Ground-state bootstrap of three planar rotors with cosine coupling

The angles φⱼ have period 2π, and nⱼ = −i ∂/∂φⱼ has no cut-off. H = n₁² + n₂² + n₃² + V, with
  V = cos φ₁ + cos φ₂ + cos φ₃ + cos(φ₁ + φ₃) + 4 cos(φ₂ + φ₃).
Bound the ground energy E₀ on both sides.

Bounds, including derived ones, are rounded outwards (lower ones down, upper ones up). Gaps and growth factors come from the printed numbers.

The ground state is invariant under (φ₁, φ₂, φ₃) → (−φ₁, −φ₂, −φ₃). For an angle θ, write i[H, θ] = 2κm with [θ, m] = i, and V′ = i[m, V]. The stationarity of m sin tθ is the recursion 2κt⟨m cos tθ m⟩ = ⟨V′ sin tθ⟩ − ½κt³⟨cos tθ⟩. For instance, at t = 1:
  θ = φ₁ + φ₃: κ = 2, m = 0.5n₁ + 0.5n₃, V′ = −0.5 sin φ₁ − 0.5 sin φ₃ − sin(φ₁ + φ₃) − 2 sin(φ₂ + φ₃)
    ⟨m cos θ m⟩ = (−2 − ⟨cos φ₁⟩ − ⟨cos φ₃⟩ − 4⟨cos(φ₁ + φ₃)⟩ − 4⟨cos(φ₁ − φ₂)⟩ + ⟨cos(2φ₁ + φ₃)⟩ + ⟨cos(φ₁ + 2φ₃)⟩ + 2⟨cos(2φ₁ + 2φ₃)⟩ + 4⟨cos(φ₁ + φ₂ + 2φ₃)⟩)/16
  θ = φ₁: κ = 1, m = n₁, V′ = −sin φ₁ − sin(φ₁ + φ₃)
    ⟨m cos θ m⟩ = −0.25 − 0.25⟨cos φ₁⟩ − 0.25⟨cos φ₃⟩ + 0.25⟨cos 2φ₁⟩ + 0.25⟨cos(2φ₁ + φ₃)⟩
  θ = φ₂ + φ₃: κ = 2, m = 0.5n₂ + 0.5n₃, V′ = −0.5 sin φ₂ − 0.5 sin φ₃ − 0.5 sin(φ₁ + φ₃) − 4 sin(φ₂ + φ₃)
    ⟨m cos θ m⟩ = (−8 − ⟨cos φ₂⟩ − ⟨cos φ₃⟩ − ⟨cos(φ₁ − φ₂)⟩ − 4⟨cos(φ₂ + φ₃)⟩ + ⟨cos(2φ₂ + φ₃)⟩ + ⟨cos(φ₂ + 2φ₃)⟩ + ⟨cos(φ₁ + φ₂ + 2φ₃)⟩ + 8⟨cos(2φ₂ + 2φ₃)⟩)/16

For a real periodic F, H is the local energy ε = (H exp F)/exp F plus a positive form in the operators ∂ⱼ − ∂ⱼF. Take
  F = −0.49 cos φ₁ − 0.36 cos φ₂ − 0.08 cos φ₃ − 0.26 cos(φ₁ + φ₃) − 0.79 cos(φ₂ + φ₃)
  ∂₁F = 0.49 sin φ₁ + 0.26 sin(φ₁ + φ₃)
  ∂₂F = 0.36 sin φ₂ + 0.79 sin(φ₂ + φ₃)
  ∂₃F = 0.08 sin φ₃ + 0.26 sin(φ₁ + φ₃) + 0.79 sin(φ₂ + φ₃)
  ε = −0.87975 + 0.4892 cos φ₁ + 0.5768 cos φ₂ + 0.5082 cos φ₃ + 0.12005 cos 2φ₁ + 0.48 cos(φ₁ + φ₃) − 0.2054 cos(φ₁ − φ₂) + 0.0648 cos 2φ₂ + 2.42 cos(φ₂ + φ₃) + 0.0032 cos 2φ₃ + 0.1274 cos(2φ₁ + φ₃) + 0.0208 cos(φ₁ + 2φ₃) + 0.2844 cos(2φ₂ + φ₃) + 0.0632 cos(φ₂ + 2φ₃) + 0.0676 cos(2φ₁ + 2φ₃) + 0.2054 cos(φ₁ + φ₂ + 2φ₃) + 0.6241 cos(2φ₂ + 2φ₃)
A sum of squares proves ε ≥ −3.46, so E₀ ≥ −3.46.

At level L, an operator O combines products of up to L of V's exponentials, and of up to L − 1 with one nⱼ. Every state has ⟨O†O⟩ ≥ 0, and the ground state is stationary and has ⟨O†[H, O]⟩ ≥ 0 too. The least and greatest ⟨H⟩ that they allow bound E₀, by exactly checked semidefinite duals. The gap is from the lower bound to the best trial energy, relative to the energy gained from V, −E₀ ≈ 2.88.

L | operators | lower, from ⟨O†O⟩ alone | lower | upper | gap | seconds
1 | 14 | −3.29 | −3.19 | none | 0.11 | 0.08
2 | 78 | −2.926 | −2.8937 | −2.05 | 0.0031 | 15

Trial states give E₀ ≤ −2.38 (a product state) and E₀ ≤ −2.8848 (all |nⱼ| ≤ 9). With constraints left out at level 2:

restriction | lower | distance from the best trial energy grows by
only multiples of one term's angle | −2.903 | ×2.0
no new operator uses φ₁ + φ₃ | −2.910 | ×2.8
no new operator uses φ₁ | −2.916 | ×3.5

The constraints bound other means too. The last two columns are uncertified.

mean of | certified at level 2, with ⟨H⟩ ≤ the trial energy | an optimum of ⟨O†O⟩ ≥ 0 at level 1 | product state
cos(φ₁ + φ₃) | [−0.555, −0.491] | −0.56 | −0.58
cos(φ₂ + φ₃) | [−0.751, −0.735] | −0.75 | −0.66
cos φ₁ | [−0.683, −0.622] | −0.66 | −0.73
cos φ₂ | [−0.630, −0.539] | −0.58 | −0.83

O = −0.5 sin φ₁ − sin φ₂ − sin φ₃ + 0.1 sin(φ₂ + φ₃) has zero mean, ⟨O[H, O]⟩ ≤ 1.279 and ⟨O²⟩ ≥ 1.863, so E₁ − E₀ ≤ 0.687 (diagonalization gives 0.544). Second-order perturbation theory gives −5.75, which is provably too low. The harmonic approximation min V + ½Σω, with min V ≈ −6 and ω ≈ 0.56, 2.12, 4.15, gives −2.585, which is provably too high.